An acceptor in a spherical valence band under uniaxial strain

The Luttinger parameters are γ₁ = 1 and γ₂ = γ₃ = 0.1. With spin-3/2 matrices J, in effective atomic units, H = 0.625p² − 0.1(p·J)² + J_z² − 1/r. Enclose E, the lowest level with F_z = L_z + J_z = 5/2 and odd parity, in the 3D continuum.

Bounds are rounded outwards (lower ones down, upper ones up). Gaps and percentages come from the printed numbers.

The bands' inverse masses are 0.8 and 1.2. At p = 0 the states J_z = 3/2, 1/2, −1/2, −3/2 have energies 2.25, 0.25, 0.25 and 2.25, so the lowest edge is E₀ = 0.25. The kinetic energy is ½p·Gp for a 12×12 matrix G, whose symmetric choice has eigenvalues 0.6 (×4), 1.1 (×6) and 1.5 (×2). The momenta commute, so 0.2iε_abc J_c can be added to G_ab for free, which makes them 0.8 (×10) and 2 (×2).

The kinetic energy is at least 0.4p², and the sector's lowest Coulomb level has n = 2, so E ≥ −1/(2·0.8·2²) + 0.25 ≥ 0.09375. From above, the trial function r e^(−λr) with nℓ, m, spin = 2p, 1, 3/2 has ⟨H⟩ = 0.52λ² − 0.5λ + 2.25, and λ = 0.48 gives E ≤ 2.12981.

To prove E ≥ ε, show that H − ε has no negative eigenvalue. For a share t of the kinetic energy, write H − ε = [t(p² + λ²)/2 − 1/r] + W. The bracket is diagonal in the Sturmians, which are Coulomb functions with the common exponent λ and ⟨1/r⟩ = 1. Its entries are tλn − 1, with n = radial nodes + ℓ + 1, so only the first few are negative. W is a sum of squares ‖Xψ‖². Projecting each Xψ on a few Sturmians can only lower it, and leaves a finite matrix (Bazley–Fox).

Take t = 0.79, λ = 0.58 and ε = 0.11712, so that W = ½p·(G − 0.79)p + diag(2.000002, 0.000002, 0.000002, 2.000002). Drop the last term, which is positive. Let c₁ to c₆ be ψ's coefficients on (nℓ, m, spin) = (2p, 1, 3/2), (3p, 1, 3/2), (4p, 1, 3/2), (4f, 3, −1/2), (4f, 2, 1/2), (4f, 1, 3/2). The bracket is nonnegative on all others, and on these it gives
  −0.0836c₁² + 0.3746c₂² + 0.8328c₃² + 0.8328c₄² + 0.8328c₅² + 0.8328c₆².
Projected on n ≤ 3, the term in p·(G − t)p adds
  0.1212(c₁ + 0.007979c₂ − 0.3112c₃ + (45√3/94)c₄ − (45√2/94)c₅ + (9√15/94)c₆)²
  + 0.002892(c₂ + (√10/5)c₃ − (4√3/25)c₄ + (4√2/25)c₅ − (4√15/125)c₆)²
  + 0.001450(c₃)²
  + 0.007830(c₄ − (4√6/27)c₅ + (4√5/45)c₆)²
  + 0.005639(c₅ − (4√30/175)c₆)²
  + 0.004648(c₆)².
The sum has the diagonal 0.0376, 0.377, 0.847, 0.924, 0.895, 0.855. Eliminating c₆ down to c₁ gives the pivots 0.855, 0.894, 0.917, 0.845, 0.377, 0.018. With no negative pivots, E ≥ 0.11712.

Now every square is projected on n ≤ N + 1 and ℓ ≤ max ℓ + 1. The upper bound is Rayleigh–Ritz's on n ≤ N, with its own λ, and both are checked in interval arithmetic.
N | max ℓ | functions | λ | t | lower | upper | gap/binding | seconds, given λ
2 | 1 | 1 | 0.35 | 0.795 | 0.20 | 2.2 | 60 | 0.1
3 | 2 | 2 | 0.3 | 0.79 | 0.21 | 2.2 | 59 | 0.1
4 | 3 | 6 | 0.3 | 0.76 | 0.21545 | 0.21665 | 0.036 | 0.1
6 | 5 | 18 | 0.3 | 0.74 | 0.216367 | 0.2163970 | 8.9e-4 | 0.1
8 | 6 | 34 | 0.4 | 0.42 | 0.21639267 | 0.21639451 | 5.5e-5 | 0.2
11 | 7 | 74 | 0.4 | 0.42 | 0.216393510 | 0.216393569 | 1.8e-6 | 0.2
15 | 8 | 122 | 0.5 | 0.26 | 0.2163935536 | 0.2163935593 | 1.7e-7 | 0.2
The binding energy obeys 0.0336064407 ≤ E₀ − E ≤ 0.0336064464, and relative gaps use its lower end. The earlier lower bounds fall short of the best upper one by 365% (heaviest mass) and 295% (the worked projection).

The best Ritz function's moments (uncertified), with the first trial's in brackets, are ⟨1/r⟩ ≈ 0.0673 (0.240), ⟨r⟩ ≈ 16.7 (5.21), ⟨p²⟩ ≈ 0.0726 (0.230), ⟨J_z⟩ ≈ −0.500 (1.50) and ⟨J_z²⟩ ≈ 0.250 (2.25). The weights of ℓ = 1, 3 and 5 are 1.2e-5, 0.99695 and 0.00303.

Varying the coefficient of J_z²:
coefficient of J_z² | E₀ | binding at least | at most
0 | 0 | 0.125682 | 0.125694
0.5 | 0.125 | 0.033642 | 0.033645
1 | 0.25 | 0.033606 | 0.033607
2 | 0.5 | 0.033587 | 0.033590
4 | 1 | 0.033579 | 0.033581

The sector's lowest level of H + gJ_z² is concave in g, and its slope is the mean ⟨J_z²⟩. So the chords between lower bounds at ±g and E ≤ 0.2163935593 enclose that mean.
g | lower at g | lower at −g | mean ≥ | ≤
0.3 | 0.2914018184 | 0.1413779582 | 0.250027 | 0.250053
0.03 | 0.2238946017 | 0.2088924391 | 0.2500347 | 0.2500374
0.003 | 0.2171436613 | 0.2156434453 | 0.2500340 | 0.2500380